Symmetry sectors of the t–J model on a tetrahedron

The bonds ⟨ij⟩ are 1–2, 1–3, 1–4, 2–3, 2–4, 3–4. N electrons, at most one to a site, hop with amplitude −t and interact by Σ J(Sᵢ·Sⱼ − nᵢnⱼ/4). Enclose the lowest eigenvalue E₀, and find its symmetry, for
  (a) N = 2; t = −1; J = 4
  (b) N = 2; t = 1; J = 2
  (c) N = 2; t = −1; J = 2
  (d) N = 2; t = −1; J = 1

(a) Label an empty site 0, and order the creation operators by site, ↑ before ↓. A symmetry relabels them, and reordering gives a sign. Take Sᶻ = 0, which every multiplet has. Split the 12 states by their signs under the site swap (1 2)(3 4), the site swap (1 3)(2 4) and ↑ ↔ ↓. In a sector, the amplitudes of a few configurations fix the rest, and each row below gives Hψ at one of them. Sector (+ + +) is empty.

Sector (+ + −), on ↑↓00, ↑0↓0, ↑00↓: [[−4, 2, 2], [2, −4, 2], [2, 2, −4]]. Its characteristic polynomial is x³ + 12x² + 36x = x(x + 6)². The lowest root is −6.

Sector (+ − +), on ↑0↓0, ↑00↓: [[0, 2], [2, 0]]. Each diagonal entry, less the sizes of the rest of its row, gives the start of a Gershgorin disc: −2, −2. So no level is below −2.

Sector (+ − −), on ↑↓00: one level, −4.

Sector (− + +), on ↑↓00, ↑00↓: [[0, 2], [2, 0]]. Gershgorin's discs start at −2, −2. So no level is below −2.

Sector (− + −), on ↑0↓0: one level, −4.

Sector (− − +), on ↑↓00, ↑0↓0: [[0, 2], [2, 0]]. Gershgorin's discs start at −2, −2. So no level is below −2.

Sector (− − −), on ↑00↓: one level, −4.

So E₀ = −6, in sector (+ + −). Every level of the other sectors is at least 2.00 higher. Under ↑ ↔ ↓, total spin S has the sign (−1)^(N/2 − S), and only S = 0 and 1 occur. The spin is 0.

(b) Split the 12 states by their signs under the site swap (1 2)(3 4), the site swap (1 3)(2 4) and ↑ ↔ ↓. Sector (+ + +) is empty.

Sector (+ + −), on ↑↓00, ↑0↓0, ↑00↓: [[−2, −2, −2], [−2, −2, −2], [−2, −2, −2]]. Its polynomial is x³ + 6x² = x²(x + 6). The lowest root is −6.

Sector (+ − +), on ↑0↓0, ↑00↓: [[0, −2], [−2, 0]]. Gershgorin's discs start at −2, −2. So no level is below −2.

Sector (+ − −), on ↑↓00: one level, −2.

Sector (− + +), on ↑↓00, ↑00↓: [[0, −2], [−2, 0]]. Gershgorin's discs start at −2, −2. So no level is below −2.

Sector (− + −), on ↑0↓0: one level, −2.

Sector (− − +), on ↑↓00, ↑0↓0: [[0, −2], [−2, 0]]. Gershgorin's discs start at −2, −2. So no level is below −2.

Sector (− − −), on ↑00↓: one level, −2.

So E₀ = −6, in sector (+ + −). Every level of the other sectors is at least 4.00 higher. The spin is 0.

(c) Split the 12 states by their signs under the site swap (1 2)(3 4), the site swap (1 3)(2 4) and ↑ ↔ ↓. Sector (+ + +) is empty.

Sector (+ + −), on ↑↓00, ↑0↓0, ↑00↓: [[−2, 2, 2], [2, −2, 2], [2, 2, −2]]. Its polynomial is x³ + 6x² − 32 = (x − 2)(x + 4)². The lowest root is −4.

Sector (+ − +), on ↑0↓0, ↑00↓: [[0, 2], [2, 0]]. Gershgorin's discs start at −2, −2. So no level is below −2.

Sector (+ − −), on ↑↓00: one level, −2.

Sector (− + +), on ↑↓00, ↑00↓: [[0, 2], [2, 0]]. Gershgorin's discs start at −2, −2. So no level is below −2.

Sector (− + −), on ↑0↓0: one level, −2.

Sector (− − +), on ↑↓00, ↑0↓0: [[0, 2], [2, 0]]. Gershgorin's discs start at −2, −2. So no level is below −2.

Sector (− − −), on ↑00↓: one level, −2.

So E₀ = −4, in sector (+ + −). Every level of the other sectors is at least 2.00 higher. The spin is 0.

(d) Split the 12 states by their signs under the site swap (1 2)(3 4), the site swap (1 3)(2 4) and ↑ ↔ ↓. Sector (+ + +) is empty.

Sector (+ + −), on ↑↓00, ↑0↓0, ↑00↓: [[−1, 2, 2], [2, −1, 2], [2, 2, −1]]. Its polynomial is x³ + 3x² − 9x − 27 = (x − 3)(x + 3)². The lowest root is −3.

Sector (+ − +), on ↑0↓0, ↑00↓: [[0, 2], [2, 0]]. Gershgorin's discs start at −2, −2. So no level is below −2.

Sector (+ − −), on ↑↓00: one level, −1.

Sector (− + +), on ↑↓00, ↑00↓: [[0, 2], [2, 0]]. Gershgorin's discs start at −2, −2. So no level is below −2.

Sector (− + −), on ↑0↓0: one level, −1.

Sector (− − +), on ↑↓00, ↑0↓0: [[0, 2], [2, 0]]. Gershgorin's discs start at −2, −2. So no level is below −2.

Sector (− − −), on ↑00↓: one level, −1.

So E₀ = −3, in sector (+ + −). Every level of the other sectors is at least 1.00 higher. The spin is 0.